Closed-form bounds for 2-vinylnaphthalene in the Hubbard model

The molecule is C₁₂H₁₀, with the SMILES C=Cc1ccc2ccccc2c1. Its 12 carbons, numbered in that order, have one π orbital each, and the 13 bonds are 1–2–…–12, 3–12 and 6–11. The Hamiltonian is H = −t Σ hᵢⱼ + U Σ nᵢ↑nᵢ↓, where hᵢⱼ = Σσ (c†ᵢσ cⱼσ + h.c.) hops along a bond. Here t = 1 and U = 4, so energies are in units of t.

We bracket E₀, the lowest energy of this finite lattice model with 12 π electrons, from the bond graph and its spectrum. Working figures are rounded, while bounds come from interval arithmetic.

Bounds are rounded outwards (lower ones down, upper ones up), and working figures to the nearest. Gaps and percentages come from the printed bounds, and a percentage after “at least” is rounded down.

The graph is bipartite, with the six atoms 1, 3, 5, 7, 9 and 11 on one sublattice and six on the other, so by Lieb's theorem the ground state has spin 0. Its adjacency matrix A has no zero eigenvalues, and the eigenvalues are ±x, where y = x² solves y⁶ − 13y⁵ + 61y⁴ − 131y³ + 134y² − 60y + 9 = 0. So x = 2.3427, 1.8195, 1.3533, 1.2016, 0.7922 and 0.5463. Dropping the repulsion gives E₀ ≥ −2Σx ≥ −16.112.

At half filling the repulsion equals 2Σ(nᵢ − 1)². Shared equally among each atom's bonds, it leaves 13 dimers, whose lowest states are singlets at w/2 − √(w²/4 + 4), with w the mean of 4/degree over the two ends.

degrees | bonds | w | energy ≥
1 and 2 | 1 | 3 | −1.0000
2 and 2 | 4 | 2 | −1.2361
2 and 3 | 7 | 5/3 | −1.3334
3 and 3 | 1 | 4/3 | −1.4416

These add up to −16.7198, worse than dropping the repulsion. Give each atom all of its repulsion and half of each hop. Its d neighbours act as one orbital with hopping √d/2, so that star's lowest energy is 1 − √(1 + d). With one of degree 1, eight of degree 2 and three of degree 3, E₀ ≥ −0.4143 − 8×0.7321 − 3×1.0000 = −9.2711.

Langer and Mattis's bound splits H − 12 by spin, into two copies of Tσ + Σsᵢ(nᵢσ − ½), where Tσ is one spin's hopping and sᵢ = 2nᵢ,−σ − 1 = ±1 is conserved. With s the diagonal matrix of those signs, each is at least −½tr√(A² + 1 − (As + sA)). Changing sign on one sublattice reverses only the last term, so by concavity it can be dropped:
E₀ ≥ 12 − tr√(A² + 1) ≈ 12 − 2(2.5472 + 2.0762 + 1.6827 + 1.5633 + 1.2758 + 1.1395) = −8.5694, and the certified bound is E₀ ≥ −8.570.

For upper bounds, let the two spins fill the negative levels of −A with opposite staggered potentials ±Δ. At Δ = 1.5, with ω = √(x² + Δ²), each eigenvalue ±x contributes −x²/ω to the hopping energy and Δ/ω to the total staggered moment.

x | eigenvalues | ω | x²/ω | Δ/ω
2.3427 | 2 | 2.7818 | 1.9729 | 0.5392
1.8195 | 2 | 2.3581 | 1.4039 | 0.6361
1.3533 | 2 | 2.0203 | 0.9065 | 0.7425
1.2016 | 2 | 1.9219 | 0.7513 | 0.7805
0.7922 | 2 | 1.6963 | 0.3700 | 0.8843
0.5463 | 2 | 1.5964 | 0.1869 | 0.9396

The hopping energy is −11.1830, and the moment per atom is m = 0.75370. Each atom's double occupancy is (1 − mᵢ²)/4, and uneven moments only lower the total, so this spin-density wave's repulsion is at most 12(1 − m²) ≈ 5.1832, and E₀ ≤ −5.999. A self-consistent unrestricted determinant reaches −6.028, with |n↑ − n↓| = 0.87 (1), 0.78 (12), 0.77 (2, 4, 5, 7, 10), 0.76 (8, 9) and 0.67 (3, 6, 11) on the atoms in brackets.

The free determinant Φ can also be mixed with Σ(nᵢ↑ − ½)(nᵢ↓ − ½)Φ. Φ's bond orders pᵢⱼ = (sign A)ᵢⱼ are 0.909 (1–2), 0.409 (2–3), 0.550 (3–4), 0.662 (3–12), 0.739 (4–5), 0.546 (5–6), 0.560 (6–7), 0.513 (6–11), 0.721 (7–8), 0.603 (8–9), 0.724 (9–10), 0.551 (10–11) and 0.566 (11–12). Before rounding, they have Σp⁴ = 2.480 over all pairs and Σp³ = 3.478 over bonds. By Wick's theorem the new state has norm² v = (12 + 2×2.480)/16 = 1.060, and lies (16.111 + 2×3.478)/(4v) = 5.440 above Φ. This two-state mixture has about −4.111 + 2.720 − √(2.720² + 16v), and gives E₀ ≤ −6.326.

A product of singlets puts the six-electron ground state on the hexagon {3, 4, 5, 6, 11, 12} (at most −3.6687) and the two-electron one on 1–2, 7–8 and 9–10 (2 − √8 = −0.8284 each). The other four bonds average to zero, so E₀ ≤ −6.153.

With the two-state mixture, −8.570 ≤ E₀ ≤ −6.326, a gap of 35% of that state's binding energy from separate atoms. A Lanczos vector over 853,776 determinants reaches −7.498, so at least 52% of that gap is on the upper side. Redoing the closed-form constructions at other U, with Δ retuned (to 0, the free determinant, for U ≤ 2), gives:

U | E₀ ≥ | ≤ spin-density wave | ≤ two-state mixture | ≤ product of singlets | gap to the best of these
0.5 | −14.699 | −14.611 | −14.659 | −12.571 | 0.27%
1 | −13.456 | −13.111 | −13.299 | −11.285 | 1.2%
2 | −11.408 | −10.111 | −10.802 | −9.117 | 5.6%
8 | −5.514 | −3.179 | 1.936 | −3.464 | 59%
16 | −3.089 | −1.615 | 17.914 | −1.798 | 72%